Bottom of the lowest band, from local energies, in a tetragonal lattice with space group P4₂/mnm

A particle in the infinite continuum has H = −∇² + V, where

V = 0.6 C₁ + 0.5 C₂ + 0.6 C₃
C₁ = cos x cos y
C₂ = cos x cos z + cos y cos z
C₃ = sin x sin y cos z

The coordinates are the phases bᵢ·r of the cell's reciprocal basis, so ∇² = ∂x² + ∂y² + 1.5∂z², with energies in units of ħ²b₁²/2m. Reciprocal vectors G = (h, j, l) have integer entries, and |G|² = h² + j² + 1.5l². Bound the least energy E₀, which is measured from V's mean.

Bounds are rounded outwards (lower ones down, upper ones up). Percentages come from the printed numbers.

Term by term V ≥ −(0.6×1 + 0.5×2 + 0.6×1) = −2.2, and subdividing the cell proves V ≥ v = −0.809. To improve on E₀ ≥ −0.809, write H = (∇ + ∇S)†·(∇ + ∇S) + ε, with S real and periodic. Here ε = V + ∇²S − |∇S|² is the local energy of exp(−S). The first term is nonnegative and annihilates exp(−S), so min ε ≤ E₀ ≤ max ε (Barta).

Build S from C₁, C₂ and C₃. Each symmetrized wave C below has −∇²C = tC, so its coefficient in ∇Cᵢ·∇Cⱼ is that in CᵢCⱼ times (tᵢ + tⱼ − t)/2.

wave | t | size at most
C₁ | 2 | 1
C₂ | 2.5 | 2
C₃ | 3.5 | 1
C₄ = cos 2x + cos 2y | 4 | 2
C₅ = sin 2x sin y + sin x sin 2y | 5 | 2
C₆ = cos 2z | 6 | 1
C₇ = cos 2x cos y cos z + cos x cos 2y cos z | 6.5 | 2
C₈ = cos 2x cos 2y | 8 | 1
C₉ = cos x cos y cos 2z | 8 | 1
C₁₀ = sin 2x sin 2y cos z | 9.5 | 1
C₁₁ = cos 2x cos 2z + cos 2y cos 2z | 10 | 2
C₁₂ = sin 2x sin y cos 2z + sin x sin 2y cos 2z | 11 | 2
C₁₃ = cos 2x cos 2y cos 2z | 14 | 1

C₁² = 1/4 + (1/4) C₄ + (1/4) C₈, so |∇C₁|² = 1/2 − (1/2) C₈
C₁C₂ = (1/2) C₂ + (1/2) C₇, so ∇C₁·∇C₂ = (1/2) C₂ − (1/2) C₇
C₁C₃ = (1/4) C₁₀, so ∇C₁·∇C₃ = −(1/2) C₁₀
C₂² = 1/2 + C₁ + (1/4) C₄ + (1/2) C₆ + C₉ + (1/4) C₁₁, so |∇C₂|² = 5/4 + (3/2) C₁ + (1/8) C₄ − (1/4) C₆ − (3/2) C₉ − (5/8) C₁₁
C₂C₃ = (1/4) C₅ + (1/4) C₁₂, so ∇C₂·∇C₃ = (1/8) C₅ − (5/8) C₁₂
C₃² = 1/8 − (1/8) C₄ + (1/8) C₆ + (1/8) C₈ − (1/8) C₁₁ + (1/8) C₁₃, so |∇C₃|² = 7/16 − (3/16) C₄ + (1/16) C₆ − (1/16) C₈ + (3/16) C₁₁ − (7/16) C₁₃

For S = s₁C₁ + s₂C₂ + s₃C₃, ε has mean −0.5 s₁² − 1.25 s₂² − 0.4375 s₃², and its terms include C₁ times 0.6 − 2 s₁ − 1.5 s₂², C₂ times 0.5 − 2.5 s₂ − s₁s₂ and C₃ times 0.6 − 3.5 s₃.

The coefficients 0.3, 0.2 and 6/35 would make ∇²S cancel V. Tuned for a term-by-term estimate, S = 0.27 C₁ + 0.18 C₂ + 0.17 C₃ gives
ε = −0.08959375 + 0.0114 C₁ + 0.0014 C₂ + 0.005 C₃ + 0.00136875 C₄ − 0.00765 C₅ + 0.00629375 C₆ + 0.0486 C₇ + 0.03825625 C₈ + 0.0486 C₉ + 0.0459 C₁₀ + 0.01483125 C₁₁ + 0.03825 C₁₂ + 0.01264375 C₁₃.
The waves add up to at most 0.39230 in size, so E₀ ≥ −0.4819.

Tuned for the true minimum, S = 0.24 C₁ + 0.16 C₂ + 0.15 C₃ gives
ε = −0.07064375 + 0.0816 C₁ + 0.0616 C₂ + 0.075 C₃ + 0.00101875 C₄ − 0.006 C₅ + 0.00499375 C₆ + 0.0384 C₇ + 0.03020625 C₈ + 0.0384 C₉ + 0.036 C₁₀ + 0.01178125 C₁₁ + 0.03 C₁₂ + 0.00984375 C₁₃.
Subdivision proves −0.1535 ≤ ε ≤ 0.321 everywhere.

Since min ε is concave in S, it can be maximized numerically, and then proved by subdivision. The listed waves join S in order of their terms' sizes in the last ε above. The shortfall is measured from the upper end of −0.089530 ≤ E₀ ≤ −0.089529, which Ritz's method and a Schur complement give in 718 fully symmetric functions (the ground state is positive, so it has that symmetry).

waves in S | rounded coefficients of C₁, C₂, C₃ | E₀ ≥ | relative shortfall | time
C₁, C₂ and C₃ | 0.24, 0.16, 0.15 | −0.1505 | 68% | 0.2 s
+ C₇, C₁₂ | 0.26, 0.17, 0.16 | −0.1360 | 52% | 0.4 s
+ C₈, C₉, C₁₀ | 0.26, 0.17, 0.17 | −0.1169 | 31% | 2.4 s
+ C₄, C₅, C₆, C₁₁, C₁₃ | 0.27, 0.18, 0.17 | −0.0951 | 6.2% | 0.7 s
+ 13 more from the previous row's ε | 0.27, 0.18, 0.17 | −0.09026 | 0.82% | 1.3 s

Add one wave to C₁, C₂ and C₃ and optimize again, for six of the ten others. C₇ with a rounded coefficient of 0.0029 gives E₀ ≥ −0.1446 (removing 9.7% of the shortfall), C₉ with 0.0044 gives −0.1409 (16%), C₁₀ with 0.0026 gives −0.1438 (11%) and C₁₁ with −0.00092 gives −0.1470 (5.7%). C₈ and C₁₂ each remove little or nothing.

Second-order perturbation theory gives −0.6²×(1/4)/2 − 0.5²×(1/2)/2.5 − 0.6²×(1/8)/3.5 ≈ −0.10786, which is provably too low, by about 20% of |E₀|.